Orientation of trifluorophosphine borane in 60 kV/cm and 100 GW/cm²

Treat trifluorophosphine borane (SMILES [BH3-][P+](F)(F)F) as a rigid symmetric top with B = 3.659 GHz. A static field of 60 kV/cm acts on its dipole of 1.1 D, and a nonresonant laser of 100 GW/cm², polarized along that field, acts on its polarizability anisotropy of 1.6 Å³ (B3LYP/def2-SVPD). The coupling is 0.5034 GHz per D·kV/cm and 0.3163 GHz per Å³·GW/cm². In units of B, rounded, with constants dropped and nuclear spin ignored,

H = J² − 9.08 cos θ − 13.8 cos²θ,

where θ is the angle between axis and field. The angular momentum J has projection M = 1 on the field and K = 3 on the axis. Bound the lowest energy E in this sector, and its ⟨cos θ⟩. All claims are about this model, not about experiment.

Bounds, including derived ones and the tabulated min U and max U, are rounded outwards (lower ones down, upper ones up). Slacks come from the printed numbers.

Put c = cos θ and write the state's θ dependence as (1 − c)(1 + c)²f(c). Then H takes f to −(1 − c²)f″ + (−2 + 8c)f′ + (12 − 9.08c − 13.8c²)f. Dropping the derivatives gives E ≥ −10.88, from c = 1. The field-free state f = 1 has ⟨c⟩ = 0.25 and ⟨c²⟩ = 1/6, so E ≤ 7.430.

For f = exp(∫W dc) the local energy is

U = 12 − 9.08c − 13.8c² + (−2 + 8c)W − (1 − c²)(W′ + W²),

and Barta's inequalities put E between its least and greatest values on [−1, 1]. The least is concave in W, so finding a good polynomial W is a convex problem.

W = 1.1 gives U = 8.59 − 0.28c − 12.59c², with minima −3.72 at c = −1 and −4.28 at c = 1.

W = 1.51 + 1.17c gives U = 5.5299 − 2.8734c − 2.3588c² + 3.5334c³ + 1.3689c⁴, with minima 3.880 at c = −1 and 3.880 at c = 0.65.

W = 1.7446 + 1.102c − 0.335c² gives U ≈ 4.36517 − 0.5023c − 0.21389c² + 1.23344c³ − 0.0667c⁴ − 0.73834c⁵ + 0.11223c⁶, with minima 4.1911 at c = −0.94, 4.1888 at c = 0.52 and 4.1896 at c = 1.

In the table, Ritz's upper bound uses a polynomial f of one degree more than W. Degree 25 gives E ≤ 4.21586283, which is 3.21 below the field-free state's energy. Slack is the distance from min U up to that bound, relative to 3.21. The moments are those of the dual optimum, an uncertified distribution on the lowest points of U.

degree of W | min U | slack | max U | Ritz | ⟨c⟩ | ⟨c²⟩ | time
0 | −4.3 | 265% | 8.6 | 5.13 | 0.250 | 1.000 | 30 ms
1 | 3.88 | 10% | 6.2 | 4.38 | 0.577 | 0.424 | 50 ms
2 | 4.188 | 0.87% | 4.47 | 4.236 | 0.585 | 0.398 | 70 ms
3 | 4.21559 | 0.0085% | 5.4 | 4.2175 | 0.583 | 0.395 | 100 ms
5 | 4.215792 | 0.0022% | 4.96 | 4.2158674 | 0.583 | 0.395 | 200 ms
7 | 4.2158571 | 0.00018% | 4.235 | 4.21586283 | 0.583 | 0.395 | 200 ms

The state of degree 25 has ⟨c⟩ = 0.583 and ⟨c²⟩ = 0.395. Altogether 4.2158571 ≤ E ≤ 4.21586283, or about 15.43 GHz for trifluorophosphine borane. Barta's lower bound is closer than Ritz's upper one at degree 3. The constant W = 9.08/8 would make U flat, and the bound exact, if the cos²θ coupling were W² ≈ 1.29 in place of 13.8.

E is concave in the coupling x = 9.08 of cos θ, with slope −⟨cos θ⟩. Lower bounds on either side (each from its own W), with the Ritz bound at x (rounded up), therefore enclose the slope. W of degree 0 gives E ≥ 3 at x = −20.92 and E ≥ −16 at 39.08, so (3 − 5)/30 ≤ ⟨cos θ⟩ ≤ (5 + 16)/30, or −0.07 ≤ ⟨cos θ⟩ ≤ 0.70. W of degree 1 gives E ≥ 9.1 at x = −0.92 and E ≥ −2.3 at 19.08, so (9.1 − 4.3)/10 ≤ ⟨cos θ⟩ ≤ (4.3 + 2.3)/10, or 0.48 ≤ ⟨cos θ⟩ ≤ 0.66. W of degree 7 gives E ≥ 4.23335 at x = 9.05 and E ≥ 4.198355 at 9.11, so (4.23335 − 4.215863)/0.03 ≤ ⟨cos θ⟩ ≤ (4.215863 − 4.198355)/0.03, or 0.58290 ≤ ⟨cos θ⟩ ≤ 0.58360. The mean dipole of trifluorophosphine borane along the field is between 0.64119 and 0.64196 D.

Gaps and ratios use the printed bounds unless stated. Intermediate decimals and uncertified values are each rounded from full precision. The final lower bound is the table's at degree 7.